The Neumann gap of a polyomino of 23 squares

· · · · A · · · ·
· · · · B C · · ·
· · · · · D E F ·
· · · G H I J K L
· · · M N O · P ·
Q R S T U · · · ·
· · · · V · · · ·
· · · · W · · · ·

With ∂ψ/∂n = 0 on the boundary of these 23 unit squares, the continuum −∇² has λ₁ = 0. Bound λ₂. How good are the upper bounds from its area and moments?

Bounds are rounded outwards (lower ones down, upper ones up). Widths and ratios come from the printed bounds.

Let m be the mean of ψ on a square. Over adjacent pairs, Σ(m − m′)² ≤ ∫|∇ψ|², and the variance within the squares is at most ∫|∇ψ|²/π². Adding the variances between and within them gives 1/λ₂ ≤ 1/a + 1/π², where a is the gap of the squares' graph Laplacian.

Dropping EJ, FK, MN, NO and TU leaves a tree. Join every pair of squares by its path. By Cauchy–Schwarz, 23/a is at most the largest total length of the paths through one link.

link | smaller side | sizes | each side's summed distances to it | total length
HI | GHMNQRSTUVW | 11, 12 | 31, 25 | 11×12 + 12×31 + 11×25 = 779
GH | GMQRST | 6, 17 | 15, 47 | 6×17 + 17×15 + 6×47 = 639
GM | MQRST | 5, 18 | 10, 64 | 5×18 + 18×10 + 5×64 = 590
DI | ABCDEF | 6, 17 | 9, 52 | 6×17 + 17×9 + 6×52 = 567
MT | QRST | 4, 19 | 6, 82 | 4×19 + 19×6 + 4×82 = 518
ST | QRS | 3, 20 | 3, 101 | 3×20 + 20×3 + 3×101 = 423
HN | NUVW | 4, 19 | 6, 58 | 4×19 + 19×6 + 4×58 = 422
IJ | JKLP | 4, 19 | 5, 58 | 4×19 + 19×5 + 4×58 = 403
NU | UVW | 3, 20 | 3, 77 | 3×20 + 20×3 + 3×77 = 351
CD | ABC | 3, 20 | 3, 72 | 3×20 + 20×3 + 3×72 = 336
JK | KLP | 3, 20 | 2, 77 | 3×20 + 20×2 + 3×77 = 331
RS | QR | 2, 21 | 1, 121 | 2×21 + 21×1 + 2×121 = 305
UV | VW | 2, 21 | 1, 97 | 2×21 + 21×1 + 2×97 = 257
BC | AB | 2, 21 | 1, 92 | 2×21 + 21×1 + 2×92 = 247
DE | EF | 2, 21 | 1, 75 | 2×21 + 21×1 + 2×75 = 213
QR | Q | 1, 22 | 0, 142 | 22 + 142 = 164
VW | W | 1, 22 | 0, 118 | 22 + 118 = 140
AB | A | 1, 22 | 0, 113 | 22 + 113 = 135
KL | L | 1, 22 | 0, 98 | 22 + 98 = 120
KP | P | 1, 22 | 0, 98 | 22 + 98 = 120
EF | F | 1, 22 | 0, 96 | 22 + 96 = 118
IO | O | 1, 22 | 0, 66 | 22 + 66 = 88

So a ≥ 23/779 and λ₂ ≥ 0.0294. The full Laplacian has the diagonal (1, 2, 2, 3, 3, 2, 2, 3, 4, 3, 4, 1, 3, 4, 2, 1, 1, 2, 2, 3, 3, 2, 1). With 0.0839 taken off it, the pivots are 0.916, 0.825, 0.703, 1.49, 2.25, 1.47, 1.92, 2.39, 2.57, 1.59, 1.96, 0.407, 2.24, 2.58, 0.083, −9.12, 0.916, 0.825, 0.703, 0.985, 1.22, 1.09, 0.0013. Only P's is negative, so a > 0.0839 and λ₂ ≥ 0.0831. From above, try a bilinear ψ with these corner values:

  ·   ·   ·   · −15 −15   ·   ·   ·   ·
  ·   ·   ·   · −15 −14 −13   ·   ·   ·
  ·   ·   ·   · −14 −12 −11 −11 −12   ·
  ·   ·   ·   5   3  −4  −8 −11 −13 −14
  ·   ·   ·   6   5   1  −4 −12 −13 −14
 24  23  19  12   8   4   0 −13 −13   ·
 24  23  19  14  11  10   ·   ·   ·   ·
  ·   ·   ·   ·  13  13   ·   ·   ·   ·
  ·   ·   ·   ·  13  13   ·   ·   ·   ·

Summed from A to W, ∫|∇ψ|² = (4 + 28 + 30 + 220 + 36 + 16 + 28 + 264 + 244 + 220 + 16 + 6 + 168 + 150 + 196 + 4 + 6 + 96 + 226 + 112 + 168 + 40 + 0)/6 = 1139/3, ∫ψ² = (7834 + 6820 + 5640 + 2860 + 3798 + 4978 + 826 + 186 + 628 + 2860 + 5410 + 6564 + 2244 + 804 + 100 + 5854 + 19884 + 15924 + 9328 + 4612 + 2532 + 4990 + 6084)/36 = 30190/9 and ∫ψ = 1/2. Without its mean, ψ gives λ₂ ≤ 0.114. On triangles of diameter h, Crouzeix–Raviart elements with Liu's correction, and conforming linear ones, give these lower and upper bounds:

h | edges | lower | upper | width/upper | time
1 | 157 | 0.091 | 0.114 | 20% | 9 ms
1/2 | 590 | 0.0971 | 0.1060 | 8.4% | 20 ms
1/4 | 2284 | 0.0996 | 0.1031 | 3.4% | 60 ms
1/8 | 8984 | 0.1006 | 0.1020 | 1.4% | 0.4 s (also bounding λ₃ to λ₆)

From the picture's lower left corner, the centroid is (225/46, 185/46), the variances of x and y are 23569/6348 and 18121/6348, and their covariance is 674/529. So 4x + 3y, less its mean, gives λ₂ ≤ 0.217, which is 2.1 times the table's 0.1020. The disc of equal area (Szegő–Weinberger) gives 1.8412²π/23 ≤ 0.464, or 4.5 times.